Moment hierarchy for the spin-1/2 XY model on the pendant-spin maple-leaf lattice, J = (1, 1, 1, 1)

Spins 1/2 with Pauli matrices X, Y, Z sit on the infinite maple-leaf lattice with one extra site hanging from every site. Its 2D cell has twelve sites (A1 to A6, B1 to B6), and A6(0,−1) is A6 shifted by (0,−1) cells. Each cell's 21 bonds form four symmetry classes:
class 1, J₁ = 1: A1–A2, A1–A5, A2–A5, A3–A4, A3–A6, A4–A6 (making triangles)
class 2, J₂ = 1: A1–A6(0,−1), A2–A3, A4–A5(−1,0) (making dimers)
class 3, J₃ = 1: A1–A3(0,−1), A1–A4(1,0), A2–A4, A2–A6(0,−1), A3–A5, A5–A6(1,0) (making hexagons)
class 4, J₄ = 1: A1–B1, A2–B4, A3–B5, A4–B3, A5–B6, A6–B2 (to the pendant sites, making dimers)
H = Σ J (XᵢXⱼ + YᵢYⱼ) counts each bond once. Bound the ground-state energy per site, e.

Bounds and proved ranges are rounded outwards (lower ends down, upper ends up), and a tiny safety margin can shift even round values. Gaps and percentages come from the printed numbers.

Let t₁, t₂, t₃, t₄ be the means of ⟨XX + YY⟩ over each class. Then e = 0.5 t₁ + 0.25 t₂ + 0.5 t₃ + 0.5 t₄. Averaged over spin rotations about z, a bond has ⟨XX⟩ = ⟨YY⟩ = t/2. Squares give a first bound. Products are symmetrized, so that anticommuting strings cancel, and a string outside H is bounded by ±1.
Call A1 site 0 and A2, A5, A6(0,−1), A3(0,−1), A4(1,0), B1 sites 1 to 6, with T₁ = X₀X₁+X₀X₂+Y₀Y₁+Y₀Y₂, T₂ = X₀X₃+Y₀Y₃, T₃ = X₀X₄+X₀X₅+Y₀Y₄+Y₀Y₅ and T₄ = X₀X₆+Y₀Y₆. For V = 4.6 + 0.5 T₁ + 0.5 T₂ + 0.5 T₃ + T₄,
  0 ≤ V² = 21.16 + 4.6 T₁ + 4.6 T₂ + 4.6 T₃ + 9.2 T₄ + 0.25 T₁² + 0.5 T₁T₂ + 0.5 T₁T₃ + T₁T₄ + 0.25 T₂² + 0.5 T₂T₃ + T₂T₄ + 0.25 T₃² + T₃T₄ + T₄².
On average T₁ = 2t₁, T₂ = t₂, T₃ = 2t₃, T₄ = t₄, T₁² ≤ 8 + 2t₁, T₁T₂ ≤ 2 + t₃, T₁T₃ ≤ 6 + t₂, T₁T₄ ≤ 4, T₂² ≤ 4, T₂T₃ ≤ 2 + t₁, T₂T₄ ≤ 2, T₃² ≤ 12, T₃T₄ ≤ 4 and T₄² ≤ 4, so 10.2 t₁ + 5.1 t₂ + 9.7 t₃ + 9.2 t₄ ≥ −46.16.
Multiplying by 0.04902 gives e ≥ −2.26277 + R, with the remainder R = −0.000004 t₁ − 0.000002 t₂ + 0.02451 t₃ + 0.04902 t₄ (rounded away from zero). Since t₁ ≤ 2, t₂ ≤ 2, t₃ ≥ −2 and t₄ ≥ −2, R ≥ −0.14708. So e ≥ −2.4099.

Any state bounds e from above. These repeat a unit along the given cell vectors, perhaps with commuting or disjoint gates on top, so that interval arithmetic can evaluate them on the infinite lattice.
optimized unit | repeated by | e ≤
24 unentangled spins | (1,2) (1,0) | −1.1103
24 spins with 42 commuting gates exp(−iθSᶻSᶻ), one a bond, in local axes | (1,2) (1,0) | −1.2813
one 16-site, one 4-site and four 1-site clusters | (1,2) (1,0) | −1.2375
one 16-site, one 4-site and four 1-site clusters joined by four 4-site gates | (1,2) (1,0) | −1.2924

The matrix ⟨P†Q⟩ over any list of operators is positive semidefinite in every state. A ground state averaged over symmetries keeps its energy, so entries can be equated under translations and 6 point operations, and many vanish or coincide by spin symmetries and time reversal. Optimizing over the remaining entries, or moments, is a semidefinite program, whose dual certificate is verified in interval arithmetic. Lists are centred on A1 and B1, with 1 included, and reach is the sum of an operator's sites' distances from the centre, in bonds. For example, with A1, A2, A6(0,−1), A3(0,−1) as sites 0 to 3, the matrix's real part includes
P \ Q | X₀ | X₁ | X₂ | iZ₀Y₂ | iZ₀Y₃
X₀ | 1 | (1/2)t₁ | (1/2)t₂ | (1/2)t₂ | (1/2)t₃
X₁ | (1/2)t₁ | 1 | (1/2)t₃ | 0 | 0
X₂ | (1/2)t₂ | (1/2)t₃ | 1 | −⟨Z₀Z₂⟩ | 0
iZ₀Y₂ | (1/2)t₂ | 0 | −⟨Z₀Z₂⟩ | 1 | (1/2)t₁
iZ₀Y₃ | (1/2)t₃ | 0 | 0 | (1/2)t₁ | 1

rung | operators added (how many at each centre) | moments | e ≥ | relative gap to −1.2924 | uncertified t₁, t₂, t₃, t₄ | seconds
1 | X, Y, Z to reach 1 (21+6); H's own bond strings to reach 1 (12+2) | 28 | −1.6979 | 31% | −0.77, −0.39, −1.05, −1.38 | <0.1
2 | X, Y, Z to reach 4 (237+135); H's own bond strings to reach 4 (66+20) | 916 | −1.6440 | 27% | −0.64, −0.05, −1.10, −1.52 | 1
3 | other Pauli strings on bonds to reach 2 (70+7) | 1152 | −1.4525 | 12% | −0.54, −0.19, −0.86, −1.42 | 1
4 | X, Y, Z to reach 7 (711+525); H's own bond strings to reach 6 (150+66); other Pauli strings on bonds to reach 4 (231+70) | 4435 | −1.4442 | 12% | −0.53, −0.19, −0.86, −1.41 | 54

Starting from rung 3's −1.4525, each group of operators is either dropped or extended by one shell, and the extensions' gains were used to choose rung 4:
operators | e ≥ if dropped | next reach (how many) | moments | e ≥ if extended
X, Y, Z | −1.5835 | 5 (366+237) | 1506 | −1.4479
H's own bond strings | −1.4525 | 5 (126+54) | 1691 | −1.4525
other Pauli strings on bonds | −1.6440 | 3 (189+42) | 1991 | −1.4481
Dropping other Pauli strings on bonds costs most, 0.1915 or 120% of that rung's gap. Of the extensions that were run, that of X, Y, Z gains most, 0.0046 or 2.9% of that rung's gap.

Rung 4 raises the −2.4099 worked out above to −1.4442, with a separate certificate that isn't printed. So −1.4442 ≤ e ≤ −1.2924, which is 0.1821 to 0.3339 below the unentangled state's −1.1103. Diagonalizing 12 sites with periods (1,0) (0,1) gives an uncertified −1.2172, which the upper bound rules out for the infinite lattice. Minimizing and maximizing a mean under rung 3 and e ≤ −1.2924 bounds it too.
symmetry-averaged mean | rung 4, uncertified | best trial state | proved range
t₁ | −0.529 | −0.414 | −0.665 to 0.161
t₂ | −0.188 | 0.041 | −1.155 to 0.705
t₃ | −0.856 | −0.785 | not run
t₄ | −1.409 | −1.407 | −1.883 to −0.871
XX on A1–B4 (2 steps) | 0.242 | not run | −0.333 to 0.659
XX on A1–B6 (2 steps) | 0.251 | not run | −0.324 to 0.669
XX on A1–A6(1,−1) (3 steps) | −0.298 | not run | −0.711 to 0.637
XX on A1–B5 (3 steps) | −0.358 | not run | not run
XX on A1–B2(1,−1) (4 steps) | 0.341 | not run | not run

At other values of J₃, rung 3 and a state with commuting gates, its repeating unit and angles chosen afresh for each row, give these bounds, beside the rung's uncertified means:
J₃ | e ≥ | e ≤ | relative gap | t₁ | t₂ | t₃ | t₄ | XX on A1–B4
0.25 | −1.2751 | −1.1143 | 14% | −0.54 | −0.84 | 0.02 | −1.60 | 0.24
0.5 | −1.2946 | −1.1165 | 16% | −0.54 | −0.63 | −0.34 | −1.57 | 0.24
0.75 | −1.3573 | −1.1815 | 15% | −0.54 | −0.39 | −0.65 | −1.49 | 0.25
1.25 | −1.5687 | −1.3977 | 12% | −0.53 | −0.05 | −0.99 | −1.35 | 0.26
1.5 | −1.6979 | −1.5245 | 11% | −0.52 | 0.04 | −1.07 | −1.29 | 0.26
2 | −1.9787 | −1.7954 | 10% | −0.49 | 0.14 | −1.16 | −1.21 | 0.26